Temple's bound for He₂H⁴⁺ as an evenly spaced chain

Nuclei 1–3, of charges 2, 1, 2, are fixed on the z axis at 0, 1.2 and 2.4. An electron in ℝ³, at distances r₁, r₂, r₃ from them, has H = −½Δ − 2/r₁ − 1/r₂ − 2/r₃ in atomic units. We enclose its ground energy E from a trial function's mean ⟨H⟩ and variance σ².

Bounds are rounded outwards (lower ones down, upper ones up), and gaps come from the printed numbers. Each basis's ⟨H⟩ and Eckart's numerator are rounded up, and ρ and Eckart's denominator down.

The point group D∞h makes the sites within {1,3} equivalent. The distances, which the sums use unrounded, are
site | to 1 | to 2 | to 3 | others' charge/distance, summed | ⟨H⟩ in its 1s orbital
1 | 0 | 1.2 | 2.4 | 1.67 | −3.64
2 | 1.2 | 0 | 1.2 | 3.33 | −3.17

The ground state has no node, so the group leaves it unchanged, and all trial functions below are invariant too. If ρ is at most the next level of that symmetry, then ⟨(H−E)(H−ρ)⟩ ≥ 0, so E ≥ ⟨H⟩ − σ²/(ρ − ⟨H⟩) once ⟨H⟩ < ρ. Birman–Schwinger with N Sturmian shells on each of the 3 sites and a bounded tail certifies these floors under the first three such levels:
N | lowest | second | third | time
2 | −4.71 | −3.03 | −2.08 | 10 ms
4 | −4.11 | −2.41 | −1.65 | 8 ms
6 | −4.03 | −2.27 | −1.60 | 9 ms
8 | −4.00 | −2.22 | −1.58 | 10 ms
12 | −3.99 | −2.20 | −1.57 | 30 ms
20 | −3.980 | −2.187 | −1.566 | 0.1 s
So take ρ = −2.19.

As a first trial function u, add up
10e^(−1.5rᵢ²) + 9e^(−10rᵢ²) for i = 1,3;
2e^(−0.3r₂²) + 9e^(−1.5r₂²) + 3e^(−10r₂²).
With T = −½Δ and V = T − H, normalized u has ⟨T⟩ = 1.65, ⟨V⟩ = 5.59, ‖Tu‖² = 10.136, 2⟨Tu,Vu⟩ = 33.340 and ⟨V²⟩ = 41.786. So ⟨H⟩ is in [−3.95, −3.94] and σ² = ‖Hu‖² − ⟨H⟩² ≈ 10.136 − 33.340 + 41.786 − 15.555, from unrounded integrals, is at most 3.03, which gives E ≥ −3.95 − 3.03/1.75 ≥ −5.69.

Now give each site Gaussians with exponents 0.08×2.5ʲ, j = 0–31 for s, 1–10 for p, 1–6 for d and 2–4 for f, and keep their combinations of that symmetry; the interval integrals take 0.8 s. Temple uses the Ritz vector, and Lehmann's bound is Temple's maximized over the basis, which grows in j or in angular momentum, whichever gives the smaller σ². The split is the percentage of σ² within 0.06 of a site, from 0.06 to 0.6, and beyond 0.6 (uncertified).
basis | size | ⟨H⟩ | σ² ≤ | split | Temple | Lehmann | its gap/(−E)
s, j≤3 | 8 | −3.802 | 3.18 | 35/55/10 | −5.78 | −4.80 | 25%
s, j≤6 | 14 | −3.963 | 2.46 | 83/15/2 | −5.36 | −4.45 | 12%
s, j≤10 | 22 | −3.968 | 0.558 | 85/10/5 | −4.29 | −4.17 | 5.1%
s, j≤15 | 32 | −3.9682 | 0.130 | 40/37/23 | −4.042 | −4.032 | 1.6%
sp, j≤15 | 42 | −3.9770 | 0.0625 | 82/11/7 | −4.012 | −4.000 | 0.58%
sp, j≤20 | 52 | −3.97706 | 0.0166 | 33/42/25 | −3.9864 | −3.9851 | 0.20%
spd, j≤20 | 64 | −3.97770 | 0.00527 | 97/2/1 | −3.9807 | −3.9802 | 0.063%
spd, j≤25 | 74 | −3.977700 | 0.000699 | 79/12/9 | −3.97810 | −3.97806 | 0.0091%
spd, j≤31 | 86 | −3.9777008 | 0.000210 | 29/40/31 | −3.977819 | −3.977788 | 0.0022%
spdf, j≤31 | 89 | −3.9777023 | 0.000168 | 38/36/26 | −3.977797 | −3.977763 | 0.0015%
In the last row Temple's bound is 0.000168/1.79 ≈ 9.4×10⁻⁵ under ⟨H⟩, and beats the Sturmian floor −3.980.

Raising the top exponent from 7.3×10⁶ to 7.1×10⁸ divides σ² by 7.5 and lifts Temple's bound by 0.0026, while the unrounded ⟨H⟩ moves by less than 10⁻⁹. A missing cusp costs variance in proportion to (charge × ψ)² at the site. The best ψ has |ψ| = 0.96 at {1,3} and |ψ| = 0.61 at {2}, which, counting every site, predicts shares of 95% and 5%; within 0.06 of the sites, the row spd, j≤20 has 95% and 5%. In the row s, j≤6, Lehmann's vector cuts Temple's error, measured from −3.9777023, 2.9-fold although only 65% of it is the wanted state; 30% is the last row's second Ritz state, at −2.18.

Leaving out some of the 89 functions moves the two unrounded bounds as follows:
left out | ⟨H⟩ rises by | Lehmann falls by
j>10 | 2.4×10⁻⁵ | 0.079
exponents up to 0.2 | 1.8×10⁻⁵ | 2.2×10⁻⁵
p | 0.00094 | 0.0021
d | 0.00055 | 0.0033
f | 1.5×10⁻⁶ | 2.5×10⁻⁵
those on {1,3} | 0.22 | 0.20
those on {2} | 0.015 | 0.0051

With ρ = −3.03 from N = 2, Temple's last gap would be 0.00018 in place of 9.4×10⁻⁵. Ignoring symmetry, ρ couldn't exceed the first excited level, about −3.532 (uncertified), which would widen the gap at least 4.0-fold. Lehmann's method with two levels under ρ = −1.57 gives E ≥ −3.977747. Its floor for the second level of this symmetry, with the second Ritz value, puts that level in [−2.18364, −2.18351], which is [1.79406, 1.79424] above E. By Eckart's inequality, at most (⟨H⟩ − E)/(ρ − E) ≤ 4.5×10⁻⁵/1.78 ≤ 2.6×10⁻⁵ of the last Ritz vector's squared norm lies outside the true state. Altogether −3.977747 ≤ E ≤ −3.9777023.